Weighted clusters for a Kitaev–Γ-type model on a bond-depleted checkerboard lattice, K = (1, 1), Γ = −0.3

Spins 1/2 with Pauli matrices σ = (X, Y, Z) sit on an infinite checkerboard lattice with 1/2 of its bonds removed. Its 2D cell has six sites (A1 to A6), and A5(−1,0) is A5 shifted by (−1,0) cells. Each cell's nine bonds form two symmetry classes:
class 1, K₁ = 1: x-bond A1–A6; y-bond A2–A3; z-bond A4–A5 (making dimers)
class 2, K₂ = 1: x-bonds A2–A4, A3–A5(−1,0); y-bonds A1–A4(−1,−1), A5–A6(0,1); z-bonds A1–A2, A3–A6(1,0) (making chains)
H = Σ K σᵞᵢσᵞⱼ + Γ Σ (σᵅᵢσᵝⱼ + σᵝᵢσᵅⱼ) counts each bond once, with Γ = −0.3. Here γ is the bond's own axis, and α and β are the other two. Bound the ground-state energy per site, e.

Bounds are rounded outwards (lower ones down, upper ones up). Unless stated otherwise, gaps and percentages come from the printed numbers.

Let k₁, k₂ be the means of ⟨σᵞσᵞ⟩ over each class and g₁, g₂ those of ⟨σᵅσᵝ + σᵝσᵅ⟩ over each class. Then e = 0.5 k₁ + k₂ − 0.15 g₁ − 0.3 g₂. A symmetry that permutes the bonds' axes permutes X, Y and Z with them, by a rotation that includes time reversal if the permutation is odd. One bond is diagonal in Bell states, with levels −1, −1, 1.6, 0.4. Term by term, e ≥ −(3/2) × 1 = −1.5000.

Any state bounds e from above. These repeat a unit along the given cell vectors, perhaps with commuting or disjoint gates on top, so that interval arithmetic can evaluate them on the infinite lattice.
optimized unit | repeated by | e ≤
six unentangled spins | (1,0) (0,1) | −0.8 + 10⁻⁶
six spins with 9 commuting gates exp(−iθSᶻSᶻ), one a bond, in local axes | (1,0) (0,1) | −0.8901
one 15-site and one 9-site cluster | (2,0) (1,−2) | −0.8744
one 15-site and one 9-site cluster joined by three 4-site and four 3-site gates | (2,0) (1,−2) | −0.8942

For Anderson's cluster bound, spread one cell's total couplings, 3 for k₁, 6 for k₂, −0.9 for g₁ and −1.8 for g₂, over the matching terms in a cluster, to make an operator W. Averaged over its symmetry copies, ⟨W⟩ = 6e in the ground state, so e ≥ λ/6 for its lowest eigenvalue λ. The weights can be tuned, and other terms added with weights that cancel over equivalent places, since neither changes that average. These are five of 38 clusters tried with tuned weights, each the best trade-off of bound and simplicity in its size range, except IV, picked as a weaker contrast:
I, A1 with its three neighbours and one further site: A1, A6, A2, A4(−1,−1), A3
II, a class-2 bond with its four neighbours and one further site: A2, A4, A3, A5, A1, A1(1,1), A6(1,0)
III, A1 with its three neighbours and four further sites: A1, A6, A2, A4(−1,−1), A3(−1,0), A3, A5(0,−1), A4
IV, a class-1 bond with its four neighbours and two further sites: A1, A6, A2, A3(−1,0), A5(0,−1), A4(−1,−1), A3, A2(−1,0)
V, a class-1 bond with its four neighbours and four further sites: A1, A6, A2, A3(−1,0), A5(0,−1), A4(−1,−1), A4(0,−1), A5(−1,−1), A4, A5(−2,0)

The table has certified lower bounds on e, with the number of free weights in brackets. The gap is from a row's best bound to the best trial state's energy, relative to that energy's magnitude, 0.8942.
cluster | sites | bonds by class | equal weights | tuned weights | added pair terms | added four-site terms | gap | seconds
I | 5 | 2+2 | −1.0364 | −0.9948 (4) | −0.9805 (32) | none free | 9.7% | 0.5
II | 7 | 2+4 | −1.0445 | −0.9617 (8) | −0.9409 (82) | not run | 5.2% | 4
III | 8 | 2+5 | −1.0122 | −0.9513 (10) | −0.9298 (122) | not run | 4.0% | 11
IV | 8 | 3+4 | −1.0546 | −0.9701 (4) | −0.9427 (35) | not run | 5.4% | 1
V | 10 | 3+6 | −1.0742 | −0.9597 (6) | not run | not run | 7.3% | 2
On III, tuned weights close 52% of the gap from −1.0122 and added pair terms 18%. The 8 sites of III beat the 10 of V by 0.0299.

Number the sites of III from 1 to 8. Each row's terms share its weight evenly.
for | terms | equal weight | mean in a ground state of that W | tuned weight
k₁ | 1–2 | 1.5 | −0.300 | 1.81
k₁ | 3–6 | 1.5 | −0.641 | 1.19
k₂ | 1–3 | 1.2 | −0.216 | 2.21
k₂ | 1–4 | 1.2 | −0.921 | 1.25
k₂ | 2–5 | 1.2 | −0.792 | 0.74
k₂ | 2–7 | 1.2 | −0.509 | 0.64
k₂ | 3–8 | 1.2 | −0.714 | 1.16
g₁ | 1–2 | −0.45 | 0.582 | −0.42
g₁ | 3–6 | −0.45 | 0.309 | −0.48
g₂ | 1–3 | −0.36 | 0.580 | −0.35
g₂ | 1–4 | −0.36 | 0.021 | −0.52
g₂ | 2–5 | −0.36 | 0.115 | −0.29
g₂ | 2–7 | −0.36 | 0.408 | −0.22
g₂ | 3–8 | −0.36 | 0.204 | −0.42
Equal weights let k₂ be −0.921 on 1–4 but −0.216 on the equivalent 1–3. Tuning gives these two terms the weights 1.3 and 2.2, and both means become −0.565 in a mixture of the tuned W's lowest states. With these rounded weights, interval Cholesky factorization proves W ≥ −5.7080, so e ≥ −0.9514. The table's −0.9513 comes from a separate certificate, with the weights tuned to seven decimals.

That optimum still tells apart operators that the lattice makes equivalent. Added terms equalize the sets (a), (b) and (c) in turn, each the best of up to four tried, using seven of the 112 further free weights.
set | added terms | mean just before its turn | weight
(a) | Z₃Y₇ | 0.462 | −0.067
(a) | Y₄Z₅ | 0.767 | 0.067
(b) | Z₁Y₈ | −0.236 | 0.369
(b) | X₃Y₄ | −0.463 | −0.304
(b) | X₅Y₇ | −0.481 | −0.065
(c) | Y₁X₃ | 0.257 | −0.17
(c) | Z₁X₄ | 0.307 | 0.01
(c) | Y₂X₅ | 0.284 | −0.025
(c) | Z₂X₇ | 0.123 | −0.014
(c) | Z₃Y₈ | 0.415 | 0.199
The 14 earlier weights are now 2.077, 0.923, 2.29, 1.392, 0.719, 0.666, 0.933, −0.555, −0.345, −0.769, −0.377, −0.269, −0.219, −0.166. With this rounding, W ≥ −5.6613, so e ≥ −0.9436, a gain of 0.0078. With unrounded weights, the three steps bring 43%, 19% and 38% of the gain. The table's −0.9298 comes from a separate certificate, with all 122 free weights tuned to seven decimals.

The best lower bound is the table's entry for III with added pair terms, whose certificate isn't printed. So −0.9298 ≤ e ≤ −0.8942, which is 0.0942 to 0.1298 below the unentangled state's −0.8. Diagonalizing 12 sites with periods (2,0) (1,−1) gives an uncertified −0.8966.
uncertified mean | optimum of cluster III | best trial state | difference × coefficient in e
k₁ | −0.4659 | −0.2689 | 0.0985
k₂ | −0.5457 | −0.5594 | −0.0137
g₁ | 0.3831 | 0.6572 | −0.0411
g₂ | 0.3121 | 0.3395 | −0.0082
The last column adds up to 0.0355, which differs from cluster III's gap of 0.0356 owing to rounding.

Retuning cluster III, without added terms, at other values of Γ gives these bounds, beside its uncertified means:
Γ | e ≥ | k₁ | k₂ | g₁ | g₂
−0.9 | −1.4027 | −0.21 | −0.44 | 0.79 | 0.55
−0.7 | −1.2251 | −0.25 | −0.52 | 0.74 | 0.46
−0.5 | −1.0732 | −0.35 | −0.55 | 0.60 | 0.39
−0.1 | −0.8706 | −0.50 | −0.59 | 0.26 | 0.14
0.1 | −0.8706 | −0.50 | −0.59 | −0.26 | −0.14
0.5 | −1.0732 | −0.35 | −0.55 | −0.60 | −0.39
Used as a trial state at another Γ, the original ground state has energy e + (0.5 g₁ + g₂)(Γ + 0.3), which can't be below that row's bound. Since e ≤ −0.8942, Γ = −0.1 gives 0.5 g₁ + g₂ ≥ (−0.8706 + 0.8942)/0.2 ≥ 0.118 and Γ = −0.7 gives 0.5 g₁ + g₂ ≤ (−1.2251 + 0.8942)/(−0.4) ≤ 0.828.